Three-index conditions on a few orbitals: oxirene (C₂H₂O), (10e, 10o)

The model geometry is planar C2v, with these bond lengths in Å: C1–C2 1.27; each C–O 1.48; C1–H1, C2–H2 1.08. Angle: H1–C1–C2 162°. H is the Coulomb Hamiltonian of 10 electrons in the 10 natural orbitals of a ¹A₁ CASSCF/def2-SVP solution, with 6 inner orbitals (4 a₁, 1 b₁, 1 b₂) kept full. This finite model is defined by its integrals in double precision, and its lower bounds say nothing about the continuum.

Orbitals (C2v labels; main atomic weights):
1 (a₁): σ(C–H); H 1s 43%, C 2p 32%
2 (b₂): σ(C–H); H 1s 39%, C 2p 34%
3 (a₁): σ(C–O); O 2p 56%, C 2p 41%
4 (b₂): σ(C–O); O 2p 70%, C 2p 24%
5 (b₁): π(C1–C2); C 2p 98%
6 (a₂): π*(C1–C2); C 2p 100%
7 (b₂): σ*(C–C, C–O); C 2p 51%, O 2p 28%
8 (a₁): σ*(C–O); C 2p 36%, O 2p 35%
9 (a₁): σ*(C–H); H 1s 55%, C 2p 22%
10 (b₂): σ*(C–H); H 1s 53%, C 2p 31%

The determinant Φ with occupations |2222200000⟩ lies at −151.4602 hartree. E is H's lowest singlet eigenvalue, in millihartree (mEh) from there, and −E will be called the correlation energy. On which orbitals must T1 and T2′ be imposed to mend the DQG lower bound?

Energy bounds are rounded outwards (lower ones down, upper ones up). The gaps and percentages that follow come from the printed numbers.

⟨H⟩ is linear in the one- and two-electron density matrices (the moments), so its minimum under conditions that every state obeys is a lower bound, here certified in interval arithmetic. The minimizing moments are called the optimum. With annihilators a, occupations n = a†a and their total N, ⟨B†B⟩ ≥ 0 for any linear combination B of monomials aa (D), a†a† (Q) or a†a (G). For aaa (T1) or a†aa (T2), the three-electron terms cancel in ⟨B†B + BB†⟩ ≥ 0. T2′ is ⟨B†B + CC†⟩ ≥ 0, where C is of type a†aa and B adds single annihilators to it. The moments are spin-invariant, and obey the sum rules ⟨X(N − 10)⟩ = ⟨XS_z⟩ = 0 for X = 1 or a†a.

Full CI (5,048 ¹A₁ functions) gives a state Ψ with the leading weights |2222200000⟩ 0.894, |2222020000⟩ 0.036, |2211201100⟩ 0.015, |2220202000⟩ 0.0092, |2202200200⟩ 0.0075, |1122200011⟩ 0.0057 and occupations 1.980, 1.980, 1.955, 1.955, 1.909, 0.092, 0.049, 0.042, 0.019, 0.018. Ψ proves E ≤ −154.191 and is numerically exact, so a lower bound's gap to that is its own slack. DQG gives E ≥ −179.7 in 0.4 s, a gap of 25.509 mEh, or 17% of the correlation energy.

Restricted to k orbitals, T1 and T2′ are matrices with one row for each operator, or k(2k² − k + 1) spin-adapted rows. The DQG optimum, with (uncertified) occupations 1.975, 1.973, 1.950, 1.945, 1.894, 0.108, 0.056, 0.051, 0.026, 0.024, violates them by over 10⁻⁵ on 3 of the 45 pairs, 42 of the 120 triples and 168 of the 210 quadruples of orbitals. An eigenvalue is the least value of a condition's mean square over B with coefficients of norm 1. Each line below adds the conditions on one of the most violated sets to DQG, or on all sets of a size at once, as separate matrices.
orbitals | rows | lowest eigenvalue | E ≥ | DQG gap closed
{5,6} | 14 | −0.0013 | −179.7 | 0%
{3,6} | 14 | −0.00044 | −179.7 | 0%
{2,4,5} | 48 | −0.0032 | −179.7 | 0%
{3,6,8} | 48 | −0.0032 | −179.7 | 0%
{1,2,4} | 48 | −0.0029 | −179.6 | 0.4%
{3,5,6,7} | 116 | −0.013 | −179.1 | 2.4%
{3,4,7,8} | 116 | −0.0086 | −178.3 | 5.5%
{2,4,7,10} | 116 | −0.0062 | −179.6 | 0.4%
{4,5,6,8} | 116 | −0.0060 | −179.4 | 1.2%
all pairs | 630 | – | −179.7 | 0%
all triples | 5760 | – | −179.2 | 2.0%

Now grow the best of those quadruples, 3, 4 [σ(C–O)], 7 [σ*(C–C, C–O)] and 8 [σ*(C–O)], by adding each time the orbital that exposes the lowest eigenvalue. The DQG optimum violates T1 on the set. Take B₁ = a₈↑a₄↓a₄↑ and B₂ = a₇↑a₄↓a₃↑ (braces are anticommutators).
rounded mean of | Ψ | DQG
{B₁†, B₁} = n₄↑n₄↓n₈↑ + (1−n₄↑)(1−n₄↓)(1−n₈↑) = 1 − n₄↑ − n₄↓ − n₈↑ + n₄↑n₄↓ + n₄↑n₈↑ + n₄↓n₈↑ | 0.019 | 0.026
{B₂†, B₂} = n₃↑n₄↓n₇↑ + (1−n₃↑)(1−n₄↓)(1−n₇↑) | 0.013 | 0.004
{B₁†, B₂} = [n₄↓ + (1−n₄↓)]a†₄↑a†₈↑a₇↑a₃↑ = a†₄↑a†₈↑a₇↑a₃↑ | −0.014 | −0.016
In the last column the cross term's size exceeds the Cauchy–Schwarz limit √(0.026×0.004) = 0.010. For B = B₁ + 2B₂, ⟨B†B + BB†⟩ = 0.026 + 4×0.004 − 4×0.016 = −0.022, against 0.015 in Ψ.
The DQG optimum violates T2′ on the set. Take B₁ = a†₇↓a₈↑a₄↑ and B₂ = a†₇↓a₇↑a₃↑.
rounded mean of | Ψ | DQG
{B₁†, B₁} = n₄↑(1−n₇↓)n₈↑ + (1−n₄↑)n₇↓(1−n₈↑) = n₇↓ − n₄↑n₇↓ + n₄↑n₈↑ − n₇↓n₈↑ | 0.019 | 0.027
{B₂†, B₂} = n₃↑n₇↑(1−n₇↓) + (1−n₃↑)(1−n₇↑)n₇↓ | 0.013 | 0.004
{B₁†, B₂} = [(1−n₇↓) + n₇↓]a†₄↑a†₈↑a₇↑a₃↑ = a†₄↑a†₈↑a₇↑a₃↑ | −0.014 | −0.016
In the last column the cross term's size exceeds the Cauchy–Schwarz limit √(0.027×0.004) = 0.010. For B = B₁ + 2B₂, ⟨B†B + BB†⟩ = 0.027 + 4×0.004 − 4×0.016 = −0.021, against 0.015 in Ψ. With 116 rows on {3,4,7,8} (0.4 s), E ≥ −178.3: 5.5% of the DQG gap is closed.

Adding orbital 1, 2, 5, 6, 9 or 10 would expose an eigenvalue of −0.0040, −0.0065, −0.0024, −0.0037, −0.0038 or −0.0067, so 10 [σ*(C–H)] is next. The previous optimum violates T1 on the enlarged set. Take B₁ = a₁₀↑a₄↑a₃↑ and B₂ = a₇↑a₄↑a₃↑.
rounded mean of | Ψ | optimum
{B₁†, B₁} = n₃↑n₄↑n₁₀↑ + (1−n₃↑)(1−n₄↑)(1−n₁₀↑) = 1 − n₃↑ − n₄↑ − n₁₀↑ + n₃↑n₄↑ + n₃↑n₁₀↑ + n₄↑n₁₀↑ | 0.0099 | 0.0094
{B₂†, B₂} = n₃↑n₄↑n₇↑ + (1−n₃↑)(1−n₄↑)(1−n₇↑) | 0.0017 | 0.0001
{B₁†, B₂} = [n₃↑n₄↑ − (1−n₃↑)(1−n₄↑)]a†₁₀↑a₇↑ = −(1 − n₃↑ − n₄↑)a†₁₀↑a₇↑ | −0.0029 | −0.0041
In the last column the cross term's size exceeds the Cauchy–Schwarz limit √(0.0094×0.0001) = 0.0010. For B = B₁ + 2B₂, ⟨B†B + BB†⟩ = 0.0094 + 4×0.0001 − 4×0.0041 = −0.0066, against 0.0051 in Ψ.
The previous optimum violates T2′ on the enlarged set. Take B₁ = a†₇↓a₈↑a₄↑, B₂ = a†₇↓a₁₀↑a₃↑ and B₃ = a†₇↓a₇↑a₃↑.
rounded mean of | Ψ | optimum
{B₁†, B₁} = n₄↑(1−n₇↓)n₈↑ + (1−n₄↑)n₇↓(1−n₈↑) = n₇↓ − n₄↑n₇↓ + n₄↑n₈↑ − n₇↓n₈↑ | 0.0194 | 0.0218
{B₂†, B₂} = n₃↑(1−n₇↓)n₁₀↑ + (1−n₃↑)n₇↓(1−n₁₀↑) | 0.0153 | 0.0134
{B₃†, B₃} = n₃↑n₇↑(1−n₇↓) + (1−n₃↑)(1−n₇↑)n₇↓ | 0.0128 | 0.0111
{B₁†, B₂} = [(1−n₇↓) + n₇↓]a†₄↑a†₈↑a₁₀↑a₃↑ = a†₄↑a†₈↑a₁₀↑a₃↑ | −0.0015 | −0.0012
{B₁†, B₃} = [(1−n₇↓) + n₇↓]a†₄↑a†₈↑a₇↑a₃↑ = a†₄↑a†₈↑a₇↑a₃↑ | −0.0141 | −0.0152
{B₂†, B₃} = [n₃↑(1−n₇↓) − (1−n₃↑)n₇↓]a†₁₀↑a₇↑ = (n₃↑ − n₇↓)a†₁₀↑a₇↑ | −0.0020 | −0.0049
For B = 2B₁ + B₂ + 3B₃, the last column gives ⟨B†B + BB†⟩ = 4×0.0218 + 0.0134 + 9×0.0111 − 4×0.0012 − 12×0.0152 − 6×0.0049 = −0.0161, against 0.0209 in Ψ. With 230 rows on {3,4,7,8,10} (0.4 s), E ≥ −177.1: 10% of the DQG gap is closed.

Adding orbital 1, 2, 5, 6 or 9 would expose an eigenvalue of −0.0050, −0.0083, −0.0028, −0.0032 or −0.0060, so 2 [σ(C–H)] is next. The previous optimum violates T1 on the enlarged set. Take B₁ = a₄↓a₄↑a₂↑, B₂ = a₇↓a₇↑a₂↑ and B₃ = a₁₀↑a₇↓a₂↑.
rounded mean of | Ψ | optimum
{B₁†, B₁} = n₂↑n₄↑n₄↓ + (1−n₂↑)(1−n₄↑)(1−n₄↓) = 1 − n₂↑ − n₄↑ − n₄↓ + n₂↑n₄↑ + n₂↑n₄↓ + n₄↑n₄↓ | 0.9576 | 0.9627
{B₂†, B₂} = n₂↑n₇↑n₇↓ + (1−n₂↑)(1−n₇↑)(1−n₇↓) | 0.0203 | 0.0125
{B₃†, B₃} = n₂↑n₇↓n₁₀↑ + (1−n₂↑)(1−n₇↓)(1−n₁₀↑) | 0.0060 | 0.0000
{B₁†, B₂} = [n₂↑ + (1−n₂↑)]a†₄↑a†₄↓a₇↓a₇↑ = a†₄↑a†₄↓a₇↓a₇↑ | −0.0982 | −0.1119
{B₁†, B₃} = [n₂↑ + (1−n₂↑)]a†₄↑a†₄↓a₁₀↑a₇↓ = a†₄↑a†₄↓a₁₀↑a₇↓ | 0.0074 | 0.0010
{B₂†, B₃} = −[n₂↑n₇↓ − (1−n₂↑)(1−n₇↓)]a†₇↑a₁₀↑ = (1 − n₂↑ − n₇↓)a†₇↑a₁₀↑ | −0.0018 | −0.0017
For B = B₁ + 7B₂ + 6B₃, the last column gives ⟨B†B + BB†⟩ = 0.9627 + 49×0.0125 + 36×0.0000 − 14×0.1119 + 12×0.0010 − 84×0.0017 = −0.1222, against 0.7311 in Ψ.
The previous optimum violates T2′ on the enlarged set. Take B₁ = a†₇↓a₄↑a₂↑, B₂ = a†₈↓a₃↑a₂↑, B₃ = a†₄↓a₇↑a₂↑ and B₄ = a†₄↓a₁₀↑a₂↑.
rounded mean of | Ψ | optimum
{B₁†, B₁} = n₂↑n₄↑(1−n₇↓) + (1−n₂↑)(1−n₄↑)n₇↓ = n₇↓ + n₂↑n₄↑ − n₂↑n₇↓ − n₄↑n₇↓ | 0.95585 | 0.96346
{B₂†, B₂} = n₂↑n₃↑(1−n₈↓) + (1−n₂↑)(1−n₃↑)n₈↓ | 0.95789 | 0.95781
{B₃†, B₃} = n₂↑(1−n₄↓)n₇↑ + (1−n₂↑)n₄↓(1−n₇↑) | 0.02013 | 0.01445
{B₄†, B₄} = n₂↑(1−n₄↓)n₁₀↑ + (1−n₂↑)n₄↓(1−n₁₀↑) | 0.00625 | 0.00236
{B₁†, B₂} = −[n₂↑ + (1−n₂↑)]a†₄↑a†₈↓a₇↓a₃↑ = −a†₄↑a†₈↓a₇↓a₃↑ | 0.00628 | 0.00615
{B₁†, B₃} = −[n₂↑ + (1−n₂↑)]a†₄↑a†₄↓a₇↓a₇↑ = −a†₄↑a†₄↓a₇↓a₇↑ | 0.09819 | 0.11192
{B₁†, B₄} = [n₂↑ + (1−n₂↑)]a†₄↑a†₄↓a₁₀↑a₇↓ = a†₄↑a†₄↓a₁₀↑a₇↓ | 0.00743 | 0.00103
{B₂†, B₃} = −[n₂↑ + (1−n₂↑)]a†₃↑a†₄↓a₈↓a₇↑ = −a†₃↑a†₄↓a₈↓a₇↑ | 0.03295 | 0.03311
{B₂†, B₄} = [n₂↑ + (1−n₂↑)]a†₃↑a†₄↓a₁₀↑a₈↓ = a†₃↑a†₄↓a₁₀↑a₈↓ | 0.00549 | 0.00197
{B₃†, B₄} = [n₂↑(1−n₄↓) − (1−n₂↑)n₄↓]a†₇↑a₁₀↑ = (n₂↑ − n₄↓)a†₇↑a₁₀↑ | 0.00212 | 0.00177
For B = 3B₁ + B₂ − 24B₃ + 13B₄, the last column gives ⟨B†B + BB†⟩ = 9×0.96346 + 0.95781 + 576×0.01445 + 169×0.00236 + 6×0.00615 − 144×0.11192 + 78×0.00103 − 48×0.03311 + 26×0.00197 − 624×0.00177 = −0.29079, against 5.92779 in Ψ. With 402 rows on {2,3,4,7,8,10} (0.7 s), E ≥ −175.9: 15% of the DQG gap is closed.

Adding orbital 1, 5, 6 or 9 would expose an eigenvalue of −0.0072, −0.0037, −0.0038 or −0.0061, so 1 [σ(C–H)] is next. With 644 rows on {1,2,3,4,7,8,10} (1.5 s), E ≥ −172.75: 27% of the DQG gap is closed.

Adding orbital 5, 6 or 9 would expose an eigenvalue of −0.0026, −0.0030 or −0.0091, so 9 [σ*(C–H)] is next. With 968 rows on {1,2,3,4,7,8,9,10} (4.1 s), E ≥ −166.83: 50% of the DQG gap is closed.

Adding orbital 5 or 6 would expose an eigenvalue of −0.0038 or −0.0046, so 6 [π*(C1–C2)] is next. With 1,386 rows on {1,2,3,4,6,7,8,9,10} (5.2 s), E ≥ −164.80: 58% of the DQG gap is closed.

Orbital 5 [π(C1–C2)] comes last. With 1,910 rows on {1,2,3,4,5,6,7,8,9,10} (8.2 s), E ≥ −155.297: 96% of the DQG gap is closed, and 1.106 mEh (0.72% of the correlation energy) is left.

Leaving one orbital out loses part of the full gain, from DQG to T1 and T2′ on all orbitals:
orbital | occupation in Ψ | E ≥ | share of the full gain lost
1 [σ(C–H)] | 1.980 | −166.06 | 44%
2 [σ(C–H)] | 1.980 | −167.29 | 49%
3 [σ(C–O)] | 1.955 | −166.14 | 44%
4 [σ(C–O)] | 1.955 | −166.10 | 44%
5 [π(C1–C2)] | 1.909 | −164.80 | 39%
6 [π*(C1–C2)] | 0.092 | −164.96 | 40%
7 [σ*(C–C, C–O)] | 0.049 | −167.40 | 50%
8 [σ*(C–O)] | 0.042 | −166.50 | 46%
9 [σ*(C–H)] | 0.019 | −165.41 | 41%
10 [σ*(C–H)] | 0.018 | −164.75 | 39%

So 8 of the 10 orbitals, with 51% of the rows, bring 53% of what all 10 gain.